Random isotopes in a harmonic zigzag chain: the zero-point energy

Atoms of mass 1 on the infinite zigzag chain (short bonds join i to i + 1, and long bonds i to i + 2) have one displacement x each. A site has 2 short bonds and 2 long bonds. A bond costs ½K(x_i − x_j)², with K = 4 (short) and 1 (long), and each site has a tether 2x². Independently, with probability 1/2, each atom has its mass multiplied by 2.
Bound the quantum ground-state energy per atom, e, with ħ = 1.

Bounds and ranges, including those in percent, are rounded outwards (lower ends down, upper ends up). Gaps and other percentages come from the printed bounds.

Let ξ = 1 or 1/2 be the factor on an atom's inverse mass, so that ξ_k = ⟨ξᵏ⟩ = 3/4, 5/8, 9/16, 17/32, 33/64. With D the force-constant matrix in mass-weighted coordinates, e = ½ tr √D per atom. This is 1.819990 to 1.819991 if every ξ = 1, and 1.286927 to 1.286928 if every ξ = 1/2. It is jointly concave in the ξ's and, as a trace norm, jointly convex in their square roots. By Jensen's inequality, the uniform crystal with ξ = 3/4 gives e ≤ 1.5762, and that with ξ = 0.7285 ≤ ⟨√ξ⟩² gives e ≥ 1.5534. The latter is also the energy of two pure domains, up to rounding.

At most μ₀ = 1 mode per atom can have ω > 0. The moments μ_k = tr Dᵏ per atom are sums over closed walks on the atoms. Staying has the weight 14/m, and stepping along a bond −K/m. Using one atom j times brings a factor ξ_j:
μ₁ = 14ξ₁ = 21/2
μ₂ = 196ξ₂ + 34ξ₁² = 1133/8
μ₃ = 2744ξ₃ + 1428ξ₁ξ₂ − 96ξ₁³ = 17379/8
μ₄ = 38416ξ₄ + 26656ξ₁ξ₃ + 13842ξ₂² − 4092ξ₁²ξ₂ + 128ξ₁⁴ = 570607/16
μ₅ = 537824ξ₅ + 466480ξ₁ξ₄ + 502460ξ₂ξ₃ − 49140ξ₁²ξ₃ − 54420ξ₁ξ₂² + 3200ξ₁³ξ₂ − 160ξ₁⁵ = 9746223/16

Now 2e sums ω over the modes, and μ_k sums ω²ᵏ. By Hölder's inequality, e ≤ ½√(μ₀μ₁) ≤ 1.6202 and e ≥ ½√(μ₁³/μ₂) ≥ 1.4294. Polynomials that are nonnegative for ω ≥ 0 and have no odd power beyond ω, summed over the modes, do better:
(ω − 2)²(ω − 4)²(ω² + 12ω + 44) = ω⁶ − 48ω⁴ + 1200ω² − 3456ω + 2816 ≥ 0, so 6912e ≤ 2816μ₀ + 1200μ₁ − 48μ₂ + μ₃, or e ≤ 1.5612.
ω(ω − 3)²(ω − 4)²(61ω³ + 854ω² + 4309ω + 8232) = 61ω⁸ − 3194ω⁶ + 64621ω⁴ − 762480ω² + 1185408ω ≥ 0, so 2370816e ≥ 762480μ₁ − 64621μ₂ + 3194μ₃ − 61μ₄, or e ≥ 1.5257.

Such polynomials with n double roots need the moments up to μ_2n, and the best roots are Gauss nodes. The moments are exact, from an expansion in the fluctuations of ξ with the listed number of terms.
n | μ_2n/μ_(2n−1) | terms | e ≥ | e ≤ | gap/upper bound | seconds from n − 1 to n
2 | 16.4 | 304 | 1.5308 | 1.5594 | 1.8% | 0.003
3 | 17.5 | 1368 | 1.5486 | 1.5549 | 0.41% | 0.005
4 | 18.1 | 5230 | 1.55313 | 1.55427 | 0.073% | 0.01
5 | 18.4 | 18234 | 1.553928 | 1.554185 | 0.017% | 0.03
6 | 18.7 | 60716 | 1.554111 | 1.554172 | 0.0039% | 0.1
8 | 19.0 | 617046 | 1.554165 | 1.554169 | 0.00026% | 2
In all, 1.554165 ≤ e ≤ 1.554169.

The random mixture lies 0.045% to 0.046% above two pure domains, so zero-point motion strictly favours demixing. At other probabilities, with n = 8:
probability | μ₁ | μ₂ | e ≥ | e ≤ | excess over domains
0.1 | 13.3 | 211.985 | 1.766942 | 1.766944 | 0.014% to 0.015%
0.25 | 12.25 | 185.28125 | 1.687260 | 1.687262 | 0.031% to 0.032%
0.75 | 8.75 | 99.03125 | 1.420717 | 1.420721 | 0.036% to 0.038%
0.9 | 7.7 | 73.985 | 1.340482 | 1.340486 | 0.018% to 0.019%